How few T2′ squares a good lower bound needs

Example 1: hydrogen selenide, in 6-31G*

Hydrogen selenide (H₂Se, SMILES [SeH2]). Its nuclei are fixed at these points, in Å:
Se 0 0 −0.056
H2 0 −1.028 0.949
H3 0 1.028 0.949
We keep 8 electrons in 22 localized RHF/6-31G* orbitals, and freeze 28 core electrons. Filled in Hartree–Fock: 1 = sp(Se), 2 = px(Se), 3 = σ(Se–H2), 4 = σ(Se–H3). Empty: 5 = σ*(Se–H2), 6 = σ*(Se–H3). Outer (empty, and beyond the valence shells): 7–20 = s, px, py, pz, dxy, dyz, dz², dxz, dx²−y², dxy′, dyz′, dz²′, dxz′, dx²−y²′ on Se; 21 = s on H2; 22 = s on H3.

H is the Hamiltonian in these orbitals, defined by its integrals rounded to doubles, and E₀ is its lowest singlet energy, in this finite basis and not the continuum. Energies are in millihartree, measured from the Hartree–Fock energy, rounded to −2400.69002 hartree. Hartree–Fock means the solution that our iterations reach, which need not be the lowest. Bounds are proved, rounding errors included, and other numbers are only computed. The bounds are rounded outwards, and the windows between them come from the printed numbers, as do percentages. A solve can stop short of its optimum, usually by under 0.1 millihartree, so two solves of the same program can differ slightly.

A lower bound L comes from a semidefinite program that writes H − L as a sum of squares, plus terms that vanish at this electron number and spin. The P, Q and G conditions supply the squares O†O in which O is a sum of terms a_p a_q (P), of terms a†_p a†_q (Q), or of terms a†_p a_q and a constant (G). The T2′ condition supplies (C + u)†(C + u) + (C + v)(C + v)†, whose three-body parts cancel. Here C is a sum of cubic terms a†_p a_q a_r, and u and v are sums of single annihilators. We use the doublet part of T2′, in which C has spin ½ and is a sum of terms E_pq a_r, where E_pq = a†_p↑ a_q↑ + a†_p↓ a_q↓. The dual program minimizes the energy over one- and two-electron density matrices that give the vanishing terms a zero mean and no allowed square a negative one. No real state need have these relaxed density matrices. A square's mean is a quadratic form in its coefficients, so each condition says that this form's matrix has no negative eigenvalue. To write it, we normal-order the terms with respect to Hartree–Fock, and count distinct products of spin-orbital operators as orthonormal.

An upper bound comes from a trial state, for which we try two or more choices of orbitals and starting point, suggested by a rough solve with T2′, and keep the most promising. Apart from the bound, we compute the state's second-order perturbation correction, from a random sample of its terms if there are too many to sum.

A selected-CI trial state of about 1 million determinants in natural orbitals gives E₀ ≤ −133.4, and second-order perturbation theory would lower its energy by less than 0.01. P, Q and G give E₀ ≥ −167.9, so the window between the bounds is 34.5 wide.

With T2′ in full, E₀ ≥ −134.4, a window of 1.0. The certificate isn't unique, since a conserved quantity such as N̂ times an annihilator can be moved between C and u and v. We move all of those out of C, which makes its coefficients traceless. We count a doublet of squares as one, and call the sum of its squared coefficients its weight. The certificate then has 26 orthogonal T2′ squares that weigh over 1 millihartree, and their weights are 9200, 9100, 8900, 8900, 8800, 2500, 2200, 1600, 1500, 1300, 1200, 1200, 1100, 990, 890, 800, 590, 570, 490, 410, 190, 84, 18, 11, 9.3 and 5.9. That count can be set by how many squares our solver starts with (one for each orbital and four more), and need not be what the optimum requires.

A solver that stores the squares themselves pays for each one, so we now limit their number, and leave P, Q and G unlimited. The problem is no longer convex, so these bounds are proved but may not be the best at each rank. Each new square starts from a lowest eigenvector of the whole T2′ matrix at the present relaxed density matrices, and then all the squares are optimized again. We try the ranks 1 to 6, 8, 10 and 13, and stop early if we have 98.5% of the gain of T2′ in full. Eigenvalues are in thousandths. We rotate the squares among themselves so that their u and v are concentrated on few orbitals, and show their largest coefficients, in √hartree, for annihilators of spin up and with the doublet's whole weight. We show them up to rank 6, and at the last rank. E(p,q) is E_pq.

Rank 1. The lowest eigenvalues beforehand are −23.8, −20.6, −17.1, −14.6 and −14.1.
Square 1 weighs 2600 and is led by sp(Se): v = 0.66 a1 + 0.46 a3 + 0.46 a4 + …, u = 0.34 a13 + 0.26 a15 + …, C = 0.09 E(12,11) a14 − 0.09 E(12,1) a12 − 0.09 E(12,15) a12 + …
This gives E₀ ≥ −153.9, a window of 20.5, and gains 14.0.

Rank 2. The lowest eigenvalues beforehand are −14.3, −13.4, −11.4, −9.5 and −8.5.
Square 1 weighs 2400 and is led by σ(Se–H2): v = 0.73 a3 + 0.49 a1 + …, u = 0.47 a13 + 0.22 a15 − 0.17 a12 + …, C = −0.13 E(15,11) a2 + 0.11 E(5,3) a21 + 0.11 E(21,3) a21 + …
Square 2 weighs 2400 and is led by σ(Se–H3): v = 0.72 a4 + 0.49 a1 + …, u = 0.42 a13 + 0.23 a15 + 0.17 a12 + …, C = 0.13 E(15,11) a2 + 0.12 E(6,4) a22 + 0.11 E(22,4) a22 + …
This gives E₀ ≥ −148.1, a window of 14.7, and gains 5.8.

Rank 3. The lowest eigenvalues beforehand are −12.7, −11.4, −6.6, −6.4 and −6.0.
Square 1 weighs 2900 and is led by sp(Se): v = 0.96 a1 + …, u = 0.50 a15 + 0.48 a13 + …, C = 0.13 E(22,4) a22 + 0.12 E(18,18) a1 + 0.11 E(21,3) a21 + …
Square 2 weighs 2700 and is led by σ(Se–H3): v = 0.98 a4 + …, u = 0.60 a12 + 0.40 a13 − 0.34 a15 + 0.22 a17 + …, C = 0.12 E(22,6) a22 + 0.12 E(22,22) a6 − 0.10 E(6,6) a4 + …
Square 3 weighs 2700 and is led by σ(Se–H2): v = 0.98 a3 + …, u = −0.56 a12 + 0.42 a13 − 0.36 a15 − 0.21 a17 + …, C = 0.12 E(21,5) a21 + 0.11 E(21,21) a5 − 0.10 E(5,5) a3 + …
This gives E₀ ≥ −142.0, a window of 8.6, and gains 6.1.

Rank 4. The lowest eigenvalues beforehand are −6.7, −3.1, −3.1, −3.0 and −2.7.
Square 1 weighs 3000 and is led by sp(Se): v = 0.98 a1 + …, u = 0.62 a13 + 0.49 a15 + …, C = 0.14 E(18,18) a1 + 0.12 E(19,19) a1 + 0.09 E(21,3) a21 + …
Square 2 weighs 3000 and is led by σ(Se–H3): v = 0.98 a4 + …, u = 0.80 a12 − 0.34 a15 + 0.26 a13 + 0.25 a17 + …, C = 0.17 E(22,22) a6 + 0.15 E(22,6) a22 + 0.12 E(6,12) a4 + …
Square 3 weighs 2900 and is led by σ(Se–H2): v = 0.99 a3 + …, u = −0.60 a15 − 0.49 a12 + 0.43 a13 − 0.21 a20 + …, C = 0.15 E(21,21) a5 + 0.14 E(21,5) a21 + 0.11 E(18,19) a2 + …
Square 4 weighs 1900 and is led by outer dxy(Se): v = −0.62 a2 + …, u = 0.89 a11 + 0.21 a16 + …, C = 0.07 E(14,2) a14 + 0.06 E(14,13) a4 − 0.06 E(13,14) a4 + …
This gives E₀ ≥ −138.8, a window of 5.4, and gains 3.2.

Rank 5. The lowest eigenvalues beforehand are −2.4, −2.3, −1.4, −1.4 and −1.2.
Square 1 weighs 3100 and is led by σ(Se–H2): v = 0.99 a3 + 0.25 a4 + …, u = −0.65 a15 + 0.62 a13 − 0.37 a12 + …, C = 0.14 E(21,21) a5 + 0.12 E(21,5) a21 + 0.11 E(18,19) a2 + …
Square 2 weighs 3000 and is led by σ(Se–H3): v = 0.97 a4 + …, u = 0.87 a12 − 0.29 a15 + 0.28 a13 + 0.26 a17 + …, C = 0.16 E(22,22) a6 + 0.13 E(22,6) a22 + 0.11 E(6,12) a4 + …
Square 3 weighs 2900 and is led by sp(Se): v = 0.98 a1 + …, u = 0.61 a13 + 0.57 a15 + …, C = 0.13 E(18,18) a1 + 0.11 E(19,19) a1 − 0.10 E(18,19) a2 + …
Square 4 weighs 1700 and is led by outer dxy(Se): v = −0.56 a2 + …, u = 0.93 a11 + 0.23 a16 + …, C = 0.05 E(16,22) a4 − 0.05 E(20,20) a8 + 0.05 E(16,5) a5 + …
Square 5 weighs 1200 and is led by outer dxz(Se): v = 0.24 a2 + …, u = 0.94 a14 + 0.24 a19 + …, C = 0.05 E(1,1) a2 + 0.04 E(14,2) a2 − 0.03 E(14,8) a2 + …
This gives E₀ ≥ −137.4, a window of 4.0, and gains 1.4.

Rank 6. The lowest eigenvalues beforehand are −2.7, −1.3, −1.3, −1.2 and −1.1.
Square 1 weighs 3100 and is led by outer dyz(Se): v = 0.93 a4 − 0.23 a3 + …, u = 0.99 a12 + 0.32 a17 + 0.24 a13 + …, C = 0.14 E(22,22) a6 + 0.12 E(6,12) a4 + 0.11 E(22,6) a22 + …
Square 2 weighs 2800 and is led by σ(Se–H2): v = 0.90 a3 + 0.34 a4 + …, u = 0.90 a13 + 0.26 a18 − 0.25 a12 + …, C = 0.10 E(21,21) a5 + 0.09 E(17,17) a1 − 0.09 E(5,12) a3 + …
Square 3 weighs 2200 and is led by sp(Se): v = 0.95 a1 + …, u = 0.28 a10 − 0.28 a22 − 0.26 a6 − 0.24 a5 + …, C = 0.10 E(18,18) a1 − 0.10 E(18,19) a2 + 0.09 E(19,19) a1 + …
Square 4 weighs 1900 and is led by outer dx²−y²(Se): v = −0.36 a3 + …, u = 0.98 a15 + 0.28 a20 + …, C = −0.14 E(18,19) a2 + 0.08 E(21,3) a21 − 0.08 E(19,20) a2 + …
Square 5 weighs 1600 and is led by outer dxy(Se): v = −0.47 a2 + …, u = 0.96 a11 + 0.23 a16 + …, C = −0.05 E(4,4) a2 + 0.05 E(16,22) a4 − 0.05 E(20,20) a8 + …
Square 6 weighs 1400 and is led by outer dxz(Se): v = 0.39 a2 + …, u = 0.97 a14 + 0.27 a19 + …, C = 0.06 E(1,1) a2 − 0.04 E(14,8) a2 + 0.04 E(2,1) a1 + …
This gives E₀ ≥ −136.7, a window of 3.3, and gains 0.7.

Rank 8. The lowest eigenvalues beforehand are −1.2, −1.1, −1.1, −1.0 and −0.8.
This gives E₀ ≥ −135.6, a window of 2.2, and gains 1.1.

Rank 10. The lowest eigenvalues beforehand are −0.84, −0.70, −0.54, −0.46 and −0.36.
This gives E₀ ≥ −135.2, a window of 1.8, and gains 0.4.

Rank 13. The lowest eigenvalues beforehand are −0.48, −0.33, −0.30, −0.19 and −0.17.
Square 1 weighs 2200 and is led by σ(Se–H3): v = 1.02 a4 + …, u = 0.44 a22 + …, C = 0.16 E(22,22) a6 + 0.14 E(22,6) a22 + 0.12 E(18,19) a2 + …
Square 2 weighs 2200 and is led by outer dyz(Se): u = 1.19 a12 + 0.54 a17 − 0.26 a22 + 0.24 a21 + …, C = −0.07 E(20,16) a2 − 0.06 E(16,2) a20 + 0.06 E(16,20) a2 + …
Square 3 weighs 2100 and is led by σ(Se–H2): v = 1.02 a3 + …, u = 0.35 a21 + …, C = 0.16 E(21,21) a5 + 0.14 E(21,5) a21 − 0.11 E(19,3) a19 + …
Square 4 weighs 1900 and is led by sp(Se): v = 0.96 a1 + …, C = −0.16 E(18,19) a2 − 0.11 E(19,20) a2 + 0.10 E(18,18) a1 + …
Square 5 weighs 1900 and is led by outer dx²−y²(Se): u = 1.04 a15 + 0.50 a20 + …, C = −0.16 E(18,19) a2 + 0.14 E(19,18) a2 − 0.12 E(19,20) a2 + …
Square 6 weighs 1400 and is led by outer dz²(Se): u = 0.99 a13 + 0.22 a18 + …, C = 0.08 E(17,1) a17 + 0.07 E(19,20) a2 + 0.06 E(17,17) a1 + …
Square 7 weighs 1300 and is led by outer dxy(Se): u = 0.98 a11 + 0.37 a16 + …, C = −0.05 E(16,18) a3 + 0.05 E(7,16) a1 + 0.04 E(3,3) a2 + …
Square 8 weighs 1300 and is led by outer dxz(Se): u = 0.98 a14 + 0.33 a19 + …, C = 0.07 E(18,19) a1 + 0.06 E(1,1) a2 + 0.05 E(1,2) a1 + …
Square 9 weighs 1200 and is led by outer s(H2): u = 0.78 a21 + 0.44 a5 + 0.35 a9 + 0.21 a18 + …, C = −0.07 E(21,3) a21 + 0.05 E(5,3) a3 + 0.05 E(18,19) a2 + …
Square 10 weighs 1100 and is led by outer s(H3): u = 0.68 a22 − 0.43 a9 + 0.41 a6 − 0.17 a10 + 0.14 a18 + …, C = −0.07 E(22,4) a22 + 0.05 E(18,19) a2 + 0.05 E(6,4) a4 + …
Square 11 weighs 1100 and is led by px(Se): v = 0.65 a2 + …, u = −0.26 a19 + 0.14 a8 + …, C = −0.14 E(18,2) a18 − 0.11 E(18,18) a2 − 0.11 E(17,17) a2 + …
Square 12 weighs 1000 and is led by outer dz²′(Se): u = 0.75 a18 + 0.45 a10 + 0.22 a20 − 0.20 a7 + 0.17 a21 + …, C = 0.05 E(18,18) a1 − 0.04 E(19,1) a19 + 0.04 E(19,19) a1 + …
Square 13 weighs 790 and is led by outer px(Se): u = 0.66 a8 + 0.45 a19 + …, C = −0.05 E(17,17) a2 − 0.05 E(18,18) a2 − 0.05 E(16,16) a2 + …
This gives E₀ ≥ −134.9, a window of 1.5, and gains 0.3.

Of the 33.5 that T2′ can gain, rank 1 gets 42%, rank 3 gets 77% and rank 5 gets 91%.

Example 2: cis-diazene with its H1–N2–N3–H4 dihedral at 55°, in 6-31G

The definitions and methods carry over from above, with every symbol now referring to this example.

cis-diazene (H₂N₂, SMILES [H]/N=N\[H], with its heavy atoms numbered from the left), turned about its N2–N3 bond so that the dihedral H1–N2–N3–H4 is 55° (from 0°). Its nuclei are fixed at these points, in Å:
H1 1.127 −0.369 0.709
N2 0.602 0.028 −0.101
N3 −0.602 −0.028 −0.101
H4 −1.127 0.369 0.709
We keep 12 electrons in 20 localized RHF/6-31G orbitals, and freeze 4 core electrons. Filled in Hartree–Fock: 1 = σ(H1–N2), 2 = sp(N2), 3 = σ(N2–N3), 4 = π(N2–N3), 5 = sp(N3), 6 = σ(N3–H4). Empty: 7 = σ*(H1–N2), 8 = σ*(N2–N3), 9 = π*(N2–N3), 10 = σ*(N3–H4). Outer (empty, and beyond the valence shells): 11 = s on H1; 12–15 = s, px, py, pz on N2; 16–19 = s, px, py, pz on N3; 20 = s on H4.

Energies are in millihartree, measured from the Hartree–Fock energy, rounded to −109.87270 hartree.

A selected-CI trial state of about 1 million determinants in localized orbitals gives E₀ ≤ −248.9, and second-order perturbation theory would lower its energy by 0.65. P, Q and G give E₀ ≥ −319.1, so the window between the bounds is 70.2 wide.

With T2′ in full, E₀ ≥ −251.8, a window of 2.9. The certificate then has 21 orthogonal T2′ squares that weigh over 1 millihartree, and their weights are 2900, 2700, 2200, 2100, 2100, 1900, 1800, 1800, 1700, 1600, 1400, 1400, 1000, 1000, 780, 590, 480, 360, 260, 4.4 and 1.1.

Rank 1. The lowest eigenvalues beforehand are −32.4, −27.5, −26.1, −24.4 and −23.9.
Square 1 weighs 3000 and is led by σ*(N2–N3): v = −0.47 a6 + 0.47 a1 − 0.31 a5 + 0.31 a2 + …, u = 0.87 a8 + …, C = 0.13 E(3,8) a3 − 0.09 E(6,6) a3 + 0.09 E(1,1) a3 + …
This gives E₀ ≥ −298.8, a window of 49.9, and gains 20.3.

Rank 2. The lowest eigenvalues beforehand are −25.1, −20.1, −19.4, −18.2 and −16.1.
Square 1 weighs 4100: v = 0.59 a4 − 0.17 a5 + …, u = −0.12 a10 + …, C = 0.26 E(1,1) a7 + 0.16 E(7,7) a7 − 0.15 E(2,2) a9 + …
Square 2 weighs 3400 and is led by σ(N2–N3): v = 1.15 a3 + 0.28 a6 + …, u = −0.98 a8 + …, C = −0.11 E(8,3) a13 + 0.07 E(8,3) a17 − 0.07 E(10,6) a17 + …
This gives E₀ ≥ −283.9, a window of 35.0, and gains 14.9.

Rank 3. The lowest eigenvalues beforehand are −16.9, −15.1, −13.6, −13.0 and −11.8.
Square 1 weighs 3700 and is led by π(N2–N3): v = 0.68 a4 + …, u = −0.16 a7 + …, C = 0.19 E(1,1) a7 − 0.19 E(18,5) a16 − 0.18 E(2,2) a9 + …
Square 2 weighs 3300 and is led by σ(N2–N3): v = 1.14 a3 + 0.40 a1 + 0.24 a2 + …, u = −0.95 a8 − 0.27 a10 + …, C = −0.10 E(8,3) a13 − 0.06 E(9,4) a13 − 0.05 E(3,8) a8 + …
Square 3 weighs 2700 and is led by σ(N3–H4): v = 0.89 a6 + 0.37 a5 + …, u = −0.55 a10 − 0.45 a20 + 0.30 a8 + …, C = 0.08 E(20,10) a20 + 0.08 E(6,6) a20 + 0.08 E(20,6) a20 + …
This gives E₀ ≥ −273.4, a window of 24.5, and gains 10.5.

Rank 4. The lowest eigenvalues beforehand are −12.5, −11.5, −10.2, −7.4 and −6.6.
Square 1 weighs 3200 and is led by σ(N2–N3): v = 1.20 a3 + 0.26 a1 + …, u = −0.88 a8 − 0.39 a10 − 0.28 a7 + …, C = −0.06 E(3,8) a8 − 0.06 E(4,9) a8 − 0.05 E(8,3) a13 + …
Square 2 weighs 3200 and is led by π(N2–N3): v = 0.73 a4 + …, C = −0.19 E(18,5) a16 − 0.18 E(2,2) a9 + 0.16 E(5,5) a9 + …
Square 3 weighs 2800 and is led by σ(N3–H4): v = 0.96 a6 + 0.34 a5 + …, u = −0.56 a10 − 0.51 a20 + 0.42 a8 + …, C = 0.09 E(20,10) a20 + 0.08 E(16,5) a19 − 0.08 E(16,4) a18 + …
Square 4 weighs 2600 and is led by σ(H1–N2): v = 0.94 a1 + 0.28 a2 + …, u = 0.62 a7 − 0.52 a11 − 0.30 a8 + …, C = −0.12 E(11,7) a11 − 0.09 E(15,2) a12 − 0.08 E(7,7) a1 + …
This gives E₀ ≥ −265.8, a window of 16.9, and gains 7.6.

Rank 5. The lowest eigenvalues beforehand are −8.6, −7.4, −6.0, −4.3 and −4.2.
Square 1 weighs 3300 and is led by σ(N2–N3): v = 1.21 a3 + …, u = −0.79 a18 + 0.44 a16 − 0.34 a8 − 0.27 a7 + …, C = −0.06 E(3,8) a8 − 0.05 E(4,9) a8 − 0.05 E(2,2) a8 + …
Square 2 weighs 3100 and is led by π(N2–N3): v = 0.72 a4 + …, C = −0.16 E(2,2) a9 − 0.16 E(14,2) a12 − 0.15 E(19,5) a17 + …
Square 3 weighs 2700 and is led by σ(N3–H4): v = 0.96 a6 + 0.23 a5 − 0.21 a2 + …, u = −0.65 a10 − 0.57 a20 + …, C = 0.10 E(20,10) a20 + 0.08 E(10,6) a19 − 0.07 E(19,19) a5 + …
Square 4 weighs 2600 and is led by σ(H1–N2): v = 0.86 a1 + 0.41 a2 + …, u = 0.61 a7 − 0.54 a11 − 0.25 a18 + …, C = −0.13 E(11,7) a11 − 0.08 E(15,15) a2 − 0.08 E(7,7) a1 + …
Square 5 weighs 2300 and is led by σ*(N2–N3): v = 0.46 a5 − 0.40 a1 + …, u = 0.95 a8 − 0.37 a18 + 0.28 a16 + …, C = 0.07 E(15,2) a12 + 0.05 E(5,5) a2 − 0.05 E(2,2) a2 + …
This gives E₀ ≥ −262.1, a window of 13.2, and gains 3.7.

Rank 6. The lowest eigenvalues beforehand are −6.2, −3.8, −3.6, −3.4 and −3.0.
Square 1 weighs 3300 and is led by σ(N2–N3): v = 1.23 a3 + 0.25 a2 + …, u = −0.80 a18 + 0.56 a16 − 0.25 a7 + …, C = −0.06 E(3,8) a8 − 0.06 E(4,9) a8 − 0.05 E(2,2) a8 + …
Square 2 weighs 3000 and is led by π(N2–N3): v = 0.74 a4 + …, u = 0.18 a18 + …, C = −0.16 E(19,5) a17 − 0.14 E(15,2) a13 − 0.14 E(2,2) a9 + …
Square 3 weighs 2700 and is led by σ(N3–H4): v = 0.95 a6 + 0.21 a5 + …, u = −0.66 a10 − 0.64 a20 + …, C = 0.16 E(20,10) a20 − 0.09 E(10,20) a6 + 0.08 E(10,6) a19 + …
Square 4 weighs 2500 and is led by σ(H1–N2): v = 0.76 a1 + 0.46 a2 + …, u = 0.61 a7 − 0.58 a11 − 0.27 a18 + …, C = −0.16 E(11,7) a11 − 0.08 E(13,13) a13 − 0.08 E(11,11) a7 + …
Square 5 weighs 2400 and is led by σ*(N2–N3): v = −0.57 a1 + 0.43 a5 + …, u = 1.03 a8 + 0.23 a13 + 0.22 a17 + …, C = 0.06 E(15,2) a12 + 0.05 E(8,3) a3 − 0.05 E(7,1) a15 + …
Square 6 weighs 2000: v = 0.32 a5 − 0.24 a2 + …, u = −0.25 a19 − 0.17 a17 + 0.17 a16 + …, C = −0.16 E(17,5) a17 + 0.14 E(13,2) a13 + 0.13 E(14,2) a14 + …
This gives E₀ ≥ −260.5, a window of 11.6, and gains 1.6.

Rank 8. The lowest eigenvalues beforehand are −2.7, −2.5, −2.3, −2.2 and −2.0.
This gives E₀ ≥ −257.1, a window of 8.2, and gains 3.4.

Rank 10. The lowest eigenvalues beforehand are −2.6, −1.8, −1.6, −1.5 and −1.3.
This gives E₀ ≥ −254.7, a window of 5.8, and gains 2.4.

Rank 13. The lowest eigenvalues beforehand are −1.6, −1.5, −1.1, −1.0 and −0.9.
Square 1 weighs 3200 and is led by outer s(N2): v = 0.60 a3 + 0.57 a6 + 0.40 a1 + …, u = 1.47 a12 + …, C = 0.05 E(20,10) a20 + 0.05 E(20,20) a10 − 0.04 E(6,10) a10 + …
Square 2 weighs 3100 and is led by outer s(N3): v = 0.82 a3 + …, u = 1.46 a16 + …, C = −0.08 E(20,10) a20 − 0.06 E(20,20) a10 + 0.06 E(20,6) a20 + …
Square 3 weighs 2400 and is led by outer pz(N2): v = 0.63 a1 + …, u = 1.29 a15 + …, C = −0.10 E(11,7) a11 − 0.09 E(11,11) a7 + 0.07 E(2,2) a2 + …
Square 4 weighs 2400 and is led by outer px(N2): v = 0.55 a1 − 0.47 a3 − 0.32 a6 − 0.26 a5 + …, u = 1.17 a13 + …, C = −0.08 E(11,11) a7 − 0.08 E(11,7) a11 − 0.05 E(11,1) a11 + …
Square 5 weighs 2200 and is led by outer px(N3): v = −0.52 a6 + 0.37 a3 + …, u = 1.18 a17 + …, C = 0.05 E(5,5) a5 − 0.05 E(20,20) a10 + 0.05 E(6,6) a6 + …
Square 6 weighs 2000 and is led by outer py(N3): v = −0.41 a6 + …, u = 1.23 a18 + …, C = −0.08 E(20,10) a20 − 0.07 E(20,20) a10 − 0.04 E(9,4) a9 + …
Square 7 weighs 2000 and is led by outer pz(N3): u = 1.30 a19 + …, C = 0.06 E(5,5) a5 − 0.05 E(20,10) a20 + 0.04 E(19,5) a5 + …
Square 8 weighs 1800 and is led by outer py(N2): u = 1.25 a14 + …, C = −0.05 E(14,14) a9 − 0.05 E(9,4) a9 − 0.04 E(2,2) a9 + …
Square 9 weighs 1600 and is led by σ*(N2–N3): u = 1.10 a8 + …, C = 0.07 E(4,3) a9 + 0.06 E(4,9) a3 + 0.06 E(3,3) a8 + …
Square 10 weighs 1600 and is led by σ*(N3–H4): u = 0.83 a10 + 0.74 a20 + …, C = −0.13 E(20,10) a20 + 0.12 E(6,6) a10 − 0.11 E(10,6) a20 + …
Square 11 weighs 1600 and is led by σ*(H1–N2): u = 0.84 a7 − 0.76 a11 + …, C = 0.12 E(1,1) a7 − 0.09 E(11,7) a11 + 0.08 E(11,7) a7 + …
Square 12 weighs 1100 and is led by π(N2–N3): v = 0.69 a4 − 0.14 a5 + …, C = 0.15 E(5,5) a9 − 0.15 E(2,2) a9 + 0.13 E(18,18) a9 + …
Square 13 weighs 940 and is led by sp(N2): v = 0.50 a2 + 0.41 a5 + 0.21 a1 + 0.12 a3 + …, u = 0.12 a9 + …, C = −0.10 E(13,13) a2 − 0.09 E(2,2) a2 − 0.08 E(5,5) a5 + …
This gives E₀ ≥ −252.7, a window of 3.8, and gains 2.0.

Of the 67.3 that T2′ can gain, rank 1 gets 30%, rank 4 gets 79% and rank 8 gets 92%.